Josephson array at offset charge 1/2 on the diamond lattice: moment bootstrap

On the infinite diamond lattice, each site has a phase θ and an integer charge n = −i∂/∂θ. A site has 4 neighbours. With ν = n − 1/2 and θ_ij = θ_i − θ_j,
H = ½ Σ ν_i² − (1/3) Σ_⟨ij⟩ cos θ_ij.
Bound the ground-state energy per site, e.

Bounds and proved ranges are rounded outwards (lower ends down, upper ends up). Gaps come from the rounded bounds.

A first lower bound is an uncertainty relation. Let C + iS = (1/3) Σ_j exp i(θ − θ_j) around a site, so that C² + S² ≤ 16/9. For A = ν − i(1/2)S, A†A ≥ 0 reads ν² ≥ ½C − ¼S². A site's energy is at least ½ν² − ½C ≥ (1/8)C² − ¼C − 2/9, so e ≥ −25/72. Using instead ν² ≥ 1/4 and C ≤ 4/3 gives −13/24.

Trial states give the upper bounds −0.1515 from a mean-field product with ⟨n⟩ = 0.50 and |⟨exp iθ⟩| = 0.73; −0.1573 from a product of clusters of 4 sites.

The bootstrap works with the moments of a large periodic lattice's ground state, which stays a ground state when averaged over the space group, complex conjugation, the global phase and (θ, ν) → (−θ, −ν). Let 1 be a neighbour of site 0, with a prime for another such neighbour, and average over the choices. Products are Weyl-ordered. Then
e = ½⟨ν²⟩ − (2/3)⟨cos(θ₀ − θ₁)⟩.
Minimizing this under constraints that the ground state obeys gives a lower bound. For any operators O, the matrix ⟨O†O′⟩ is positive (positivity), and ⟨[H, O]⟩ = 0 (stationarity). As no O can lower the energy, the matrix G(O, O′) = ½⟨O†[H, O′] + O′†[H, O]⟩ is positive too (stability). For example,
⟨[H, ν₀ exp i(θ₀ − θ₁)]⟩ = −1/6 − ½⟨cos(θ₁ − θ₁′)⟩ − ⟨ν₀ν₁ cos(θ₀ − θ₁)⟩ + ⟨ν₀² cos(θ₀ − θ₁)⟩ + (1/6)⟨cos(2θ₀ − 2θ₁)⟩ + ½⟨cos(2θ₀ − θ₁ − θ₁′)⟩ = 0
G(ν, ν) = (2/3)⟨cos(θ₀ − θ₁)⟩
G(exp(iθ), exp(iθ)) = 1/2
G(ν exp(iθ), ν exp(iθ)) = 1/8 + (3/2)⟨ν²⟩ + (2/3)⟨cos(θ₀ − θ₁)⟩
G(exp(iθ), ν exp(iθ)) = 1/4 + ⟨ν²⟩

The first rung is positivity for the operators 1, ν₀, and ν_j and exp ±iθ_0j for the 4 neighbours j of site 0. Later rungs add stationarity and stability, which grow with the moments in use, and these groups of operators (not counting any that the first rung has):
phases (17 operators): exp iθ within two steps
far (36 operators): ν and exp iθ_ij on bonds with an end within one step
two-step (36 operators): exp iθ_ik for two-step paths ijk that contain site 0
doubles (44 operators): exp 2iθ_ij on bonds at site 0, and exp ±i(θ_ji + θ_jk) for paths ijk that contain site 0
kicks (26 operators): exp iθ_i times 1, ν_i, ν_j or exp iθ_ij on the same bonds
currents (16 operators): ν_i exp ±iθ_ij there
integers: ⟨O†N(N − 1)O′⟩ is positive for phase factors O, as N = n₀ or n₀ + n_j is a whole number
Each dual certificate is checked in interval arithmetic. Its residual is controlled by a priori bounds from ⟨ν²⟩ ≤ 1.6, which holds because e is at most the energy of n = 0.

Each row keeps the earlier constraints. Where there was a choice, the first column shows the gap that each candidate would leave, and the best was taken. Gaps to −0.1573 are relative to the best trial state's gain over the state n = 0, which is 1/8 + 0.1573 = 0.2823.
gap if added | added | moments | largest matrix | e ≥ | gap | seconds (other candidates excluded)
– | first rung | 7 | 14 | −0.2885 | 46% | 0.01
phases 46%, far 41%, two-step 36%, doubles 30%, kicks 26%, currents 26%, integers 46%, stationarity 46%, stability 46% | kicks | 18 | 26 | −0.2304 | 26% | 0.02
phases 23%, far 24%, two-step 25%, doubles 26%, currents 26%, integers 26%, stationarity 26%, stability 25% | phases | 27 | 38 | −0.2230 | 23% | 0.02
far 23%, two-step 23%, doubles 23%, currents 23%, integers 23%, stationarity 23%, stability 23% | far | 44 | 50 | −0.2215 | 23% | 0.04
two-step 22%, doubles 22%, currents 21%, integers 23%, stationarity 22%, stability 22% | currents | 53 | 66 | −0.2155 | 21% | 0.05
two-step 19%, doubles 18%, integers 18%, stationarity 18%, stability 17% | stability | 107 | 66 | −0.2054 | 17% | 0.2
two-step 16%, doubles 15%, integers 15%, stationarity 17% | doubles | 205 | 110 | −0.2003 | 15% | 0.5
two-step 15%, integers 14%, stationarity 15% | integers | 209 | 110 | −0.1960 | 14% | 0.6
two-step 13%, stationarity 13% | two-step | 254 | 146 | −0.1940 | 13% | 1
– | stationarity | 254 | 146 | −0.1934 | 13% | 0.8
The last rung has 24 stationarity equations. Its gap is 16% without currents, 16% without far, 14% without doubles, 14% without integers, 14% without stability and still 13% without any one of two-step, stationarity, kicks or phases.

Some optimal moments of the first and last rungs follow. They are uncertified, and quantities at an optimum use their unrounded values. Extremizing a moment on the last rung, with the energy held below the best trial state's, proves a range for it. A dash marks a first-rung moment that isn't in e.
moment | first rung | last rung | proved range
⟨ν²⟩ | 0.25 | 0.40 | 0.33 to 0.53
⟨cos(θ₀ − θ₁)⟩ | 0.62 | 0.59 | 0.49 to 0.64
⟨ν₀ν₁⟩ | – | −0.07 | −0.13 to 0.03
⟨cos(2θ₀ − 2θ₁)⟩ | – | 0.12 | 0.03 to 0.17
At the last optimum, G(exp(iθ), ν exp(iθ))² ≤ G(exp(iθ), exp(iθ)) G(ν exp(iθ), ν exp(iθ)) reads 0.650² ≤ 0.500 × 1.12. In all, −0.1934 ≤ e ≤ −0.1573. Fitted to the last rung's moments, the operator A ≈ ν₀ − 0.34i Σ_j sin θ_0j + 0.049i Σ_j sin 2θ_0j has ⟨A†A⟩ = 0.026 before rounding, against 0.40 for its first term alone, so its square is a nearly tight constraint.

With kicks, phases, far, currents and stability added, at other Josephson couplings:
factor | e ≥ | trial state's e | ⟨ν²⟩
1/4 | −0.010 | 0.075 | 0.004 to 0.32
1/2 | −0.051 | 0.009 | 0.01 to 0.40
2 | −0.634 | −0.590 | 0.44 to 0.76
4 | −1.640 | −1.571 | 0.77 to 1.07